Barta's bound for the Heisenberg model on a 17-site fragment of the simple cubic lattice

For 17 spins 1/2, H = Σ Sᵢ·Sⱼ over 28 bonds: 1–2, 1–3, 1–5, 2–4, 2–6, 3–4, 3–8, 4–9, 5–6, 5–8, 5–14, 6–7, 6–9, 6–15, 7–10, 8–9, 8–11, 8–16, 9–10, 9–12, 9–17, 10–13, 11–12, 12–13, 14–15, 14–16, 15–17, 16–17. Bound the lowest energy E with total Sᶻ = 1/2, and the step from E to the lowest energy with Sᶻ = 3/2.

Bounds are rounded outwards (lower ones down, upper ones up) unless marked “about”. Errors and the step's range come from the printed bounds.

Rotating the sublattice {1,4,6,8,10,12,14,17} by π about z (Marshall) makes every exchange element −1/2, so E ≥ min Hψ/ψ for any ψ > 0 on the 24,310 configurations with 8 spins down. By Lieb–Mattis the ground state has spin (9 − 8)/2 = 1/2, so E is its energy. If a counts antiparallel bonds, ψ = 1 has Hψ/ψ = 7 − a. As a is at most 28 and averages 28×2×8×9/(17×16) = 252/17, −21 ≤ E ≤ −7.823.

Take ψ = tᵃ with t = 1.23. Exchanging an antiparallel bond's spins adds −½t^(the change in a) to the diagonal energy. The worst configuration at 11 of the 21 values of a:
a | configurations | down spins of the worst | Hψ/ψ
28 | 1 | {1,4,6,8,10,12,14,17} | −7 − ½(4t⁻³ + 8t⁻⁴ + 4t⁻⁵ + 4t⁻⁶ + 6t⁻⁷ + 2t⁻⁹) ≥ −11.970
25 | 10 | {2,3,5,9,10,11,15,16} | −5.5 − ½(2t + t⁻¹ + t⁻³ + 10t⁻⁴ + 7t⁻⁵ + 2t⁻⁶ + 2t⁻⁷) ≥ −11.357
23 | 26 | {1,4,7,8,10,12,14,17} | −4.5 − ½(t⁵ + t⁻¹ + 4t⁻² + 5t⁻³ + 4t⁻⁴ + 5t⁻⁵ + 2t⁻⁶ + t⁻⁷) ≥ −11.148
21 | 226 | {2,3,5,6,10,12,15,16} | −3.5 − ½(t³ + t + 2 + 4t⁻¹ + 6t⁻² + 5t⁻³ + 2t⁻⁴) ≥ −11.435
19 | 848 | {1,4,6,9,10,12,14,17} | −2.5 − ½(t⁹ + t + 2 + 3t⁻¹ + 4t⁻² + 4t⁻³ + 4t⁻⁴) ≥ −11.827
17 | 2536 | {2,3,6,7,11,13,15,16} | −1.5 − ½(t⁷ + t⁵ + t + 4 + 4t⁻¹ + 6t⁻²) ≥ −11.262
15 | 4006 | {1,2,4,9,10,12,14,17} | −0.5 − ½(t⁷ + t⁵ + t⁴ + t² + 3t + 3 + 3t⁻¹ + 2t⁻²) ≥ −11.164
13 | 3100 | {2,4,6,9,10,12,14,15} | 0.5 − ½(t⁷ + 2t⁴ + 2t³ + 2t² + 3t + 3t⁻¹) ≥ −10.357
11 | 1158 | {2,4,6,9,10,12,15,17} | 1.5 − ½(t⁹ + t⁵ + 4t⁴ + 2t + 3t⁻¹) ≥ −10.157
9 | 182 | {1,2,5,6,7,13,14,15} | 2.5 − ½(t⁹ + t⁷ + 4t⁴ + 2t + t⁻¹) ≥ −9.066
7 | 8 | {2,4,6,7,9,10,12,13} | 3.5 − ½(t⁷ + 2t⁵ + 3t⁴ + t³) ≥ −5.809
The other values of a give at least −11.720, so E ≥ −11.970. Raising t worsens the row a = 19, and lowering it a = 28. Numerically, those values of a hold 10% and 11% of the true state's weight.

For comparison, H is the sum of the stars of 3 and 5 bonds around {1,4,6,8,10,12,14,17}, with the minima −(3 + 2)/4 and −(5 + 2)/4, so E ≥ −6×1.25 − 2×1.75 = −11.

The eigenvector certifies −10.14868 ≤ E ≤ −10.14867. Barta's and Rayleigh's bounds, each optimized, with parameters counted after symmetry and errors relative to that upper end:
  tᵃ (1 parameter): −11.893 (17%) and −9.700 (4.4%)
  a factor per bond and site (19 parameters, 0.2 s): −11.012 (8.5%) and −9.907 (2.4%)
  + pairs at distance 2 (39 parameters, 0.7 s): −10.830 (6.7%) and −10.029 (1.2%)
  + all pairs (52 parameters, 2 s): −10.701 (5.4%) and −10.058 (0.89%)
Rayleigh's best t is about 1.331, and at its unrounded value Barta's bound is about −15.9.

With 7 spins down, such functions give [−10.059, −9.437]. So by them alone the step lies between −10.059 + 10.058 = −0.001 and −9.437 + 10.701 = 1.264, which doesn't even show its sign. That sector's eigenvector certifies [−9.47873, −9.47872], and the two eigenvectors narrow the difference to [0.66994, 0.66996].